A ground-state bootstrap for a spin-½ chain with XXX, YYZ, ZYY and ZZ terms

Each site n ∈ ℤ has a spin ½, with Pauli matrices Xₙ, Yₙ, Zₙ, and

H = Σₙ [−XₙXₙ₊₁Xₙ₊₂ + YₙYₙ₊₁Zₙ₊₂ + ZₙYₙ₊₁Yₙ₊₂ + ZₙZₙ₊₁].

Without a trial state, bound ⟨ZₙZₙ₊₁⟩ and the energy per site, e, in every translation-invariant ground state.

Bounds are rounded outwards (lower ones down, upper ones up). Widths and percentages come from the printed bounds.

A ground state is stationary and no local operator A can lower its energy, so ⟨[H, A]⟩ = 0 and ⟨A†[H, A]⟩ ≥ 0. Here

[H, Xₙ] = 2i(Zₙ₋₁Yₙ + YₙZₙ₊₁ + Yₙ₋₂Yₙ₋₁Yₙ − Zₙ₋₂Yₙ₋₁Zₙ − Yₙ₋₁ZₙZₙ₊₁ − Zₙ₋₁ZₙYₙ₊₁ + YₙYₙ₊₁Yₙ₊₂ − ZₙYₙ₊₁Zₙ₊₂),
[H, Yₙ] = 2i(−Zₙ₋₁Xₙ − XₙZₙ₊₁ − Xₙ₋₂Xₙ₋₁Zₙ − Yₙ₋₂Yₙ₋₁Xₙ − Xₙ₋₁ZₙXₙ₊₁ − XₙYₙ₊₁Yₙ₊₂ − ZₙXₙ₊₁Xₙ₊₂),
[H, Zₙ] = 2i(Xₙ₋₂Xₙ₋₁Yₙ + Zₙ₋₂Yₙ₋₁Xₙ + Xₙ₋₁YₙXₙ₊₁ + Yₙ₋₁XₙZₙ₊₁ + Zₙ₋₁XₙYₙ₊₁ + XₙYₙ₊₁Zₙ₊₂ + YₙXₙ₊₁Xₙ₊₂).

A semidefinite program over locally translation-invariant density matrices on four spins gives only ⟨ZₙZₙ₊₁⟩ ≤ 1. Each line adds one equation, or the real part of one inequality, rescaled and with its strings translated to the origin. It was picked for its gain and brevity, from up to 12 violated ones tried at that step. Its value at the previous optimum and the program's new bound follow.
- A = 2Y₁ + iX₁Z₂: ⟨10Z₁Z₂ + 4Z₁Z₃ − 15X₁X₂X₃ + 4X₁Y₂Y₃ + 4Y₁Y₂X₃ + 7Y₁Y₂Z₃ + 5Z₁Y₂Y₃ + 4Y₁Y₂Z₄⟩ ≤ −4 (was 14.00), and now ⟨ZₙZₙ₊₁⟩ ≤ 0.803.
- A = X₁Y₂: ⟨Z₁X₂ + Z₁Z₂ + X₁Z₃ − Y₁Y₃ + Z₁Z₃ + X₁X₂Z₃ − Z₁Y₂Y₃ + X₁X₂Y₃Y₄ + X₁Z₂X₃X₄ − Y₁Y₂Y₃Y₄ + Z₁Y₂Z₃Y₄⟩ = 0 (was 2.36), and now ⟨ZₙZₙ₊₁⟩ ≤ 0.718.
- A = 3X₁X₂ − Y₁Y₂: ⟨10Z₁Z₂ + 6Z₁Z₃ − X₁X₂X₃ + 10Y₁Y₂Z₃ + 10Z₁Y₂Y₃ + 3Y₁Y₂Z₄ + 3Z₁Y₃Y₄⟩ ≤ 0 (was 6.86), and now ⟨ZₙZₙ₊₁⟩ ≤ 0.668.
- A = Z₁Y₂: ⟨X₁ − Z₁X₂ − X₁Z₃ + Z₁X₂Z₃ − X₁X₂Y₃Y₄ + Z₁X₂Y₃Y₄ − Z₁Y₂X₃Y₄ + Z₁Z₂X₃X₄⟩ = 0 (was 1.40), and now ⟨ZₙZₙ₊₁⟩ ≤ 0.635.

Starting afresh from e ≤ 2.294:
- A = X₂ − 2iZ₁Y₂: ⟨10Z₁Z₂ + 4Z₁Z₃ − 8X₁X₂X₃ − 4X₁X₂Z₃ + 7Y₁Y₂Z₃ − 4Z₁X₂X₃ + 15Z₁Y₂Y₃ + 4Z₁Y₃Y₄⟩ ≤ −4 (was 30.02), and now e ≤ 0.607.
- A = Y₁ + 3iX₁Z₂: ⟨10Z₁Z₂ + 3Z₁Z₃ − 15X₁X₂X₃ + 3X₁Y₂Y₃ + 3Y₁Y₂X₃ + 14Y₁Y₂Z₃ + 5Z₁Y₂Y₃ + 3Y₁Y₂Z₄⟩ ≤ −3 (was 15.29), and now e ≤ 0.163.
- A = X₁Y₂ − Y₁X₂: ⟨2Z₁Z₂ − 2Z₁Z₃ − 3X₁X₂X₃ + X₁X₂Z₃ − X₁Y₂Y₃ − Y₁Y₂X₃ + 3Y₁Y₂Z₃ + Z₁X₂X₃ + 3Z₁Y₂Y₃ − Y₁Y₂Z₄ − Z₁Y₃Y₄⟩ ≤ 0 (was 3.45), and now e ≤ −0.105.
No short condition was found that clearly improves ⟨ZₙZₙ₊₁⟩ ≥ −1.

The state may be averaged over complex conjugation and over the Pauli strings that commute with H, which settles many equations. With the remaining ones that fit the window (for single strings A within it), and the inequalities of all A on k adjacent spins, the bounds are as follows. Widths are those of e, relative to the estimate |e| ≈ 1.70684 from the trial state below.

spins | k | equations | ⟨ZₙZₙ₊₁⟩ | e | width / |e| | time
3 | 1 | 1 | −1 to 0.926 | −2.515 to 0.001 | 147% | 0.07 s
4 | 2 | 5 | −1 to 0.511 | −2.032 to −0.262 | 104% | 0.1 s
5 | 3 | 22 | −0.872 to 0.266 | −1.7728 to −0.753 | 60% | 2 s
6 | 3 | 92 | −0.802 to 0.208 | −1.766 to −0.765 | 59% | 28 s

A matrix-product state of bond dimension 32 has ⟨ZₙZₙ₊₁⟩ = −0.3875 and proves e ≤ −1.70684. On five spins:

conditions | ⟨ZₙZₙ₊₁⟩
equations only | −1 to 0.789
equations, k = 1 | −1 to 0.598
equations, k = 2 | −1 to 0.481
equations, k = 3 | −0.872 to 0.266
e ≤ −1.70684 only | −0.628 to −0.196
equations, k = 3, e ≤ −1.70684 | −0.603 to −0.231

The interval from commutators, of width 1.138, is 2.6 times wider than the one from the trial energy, of width 0.432. On five spins positivity alone gives e ≥ −1.7786, and commutators raise that to −1.7728, closing about 8% of its gap to −1.70684. Without a trial state, the best bounds are −0.802 ≤ ⟨ZₙZₙ₊₁⟩ ≤ 0.208 and −1.766 ≤ e ≤ −0.765. They come from the first table's row for six spins. The programs' certificates are not printed.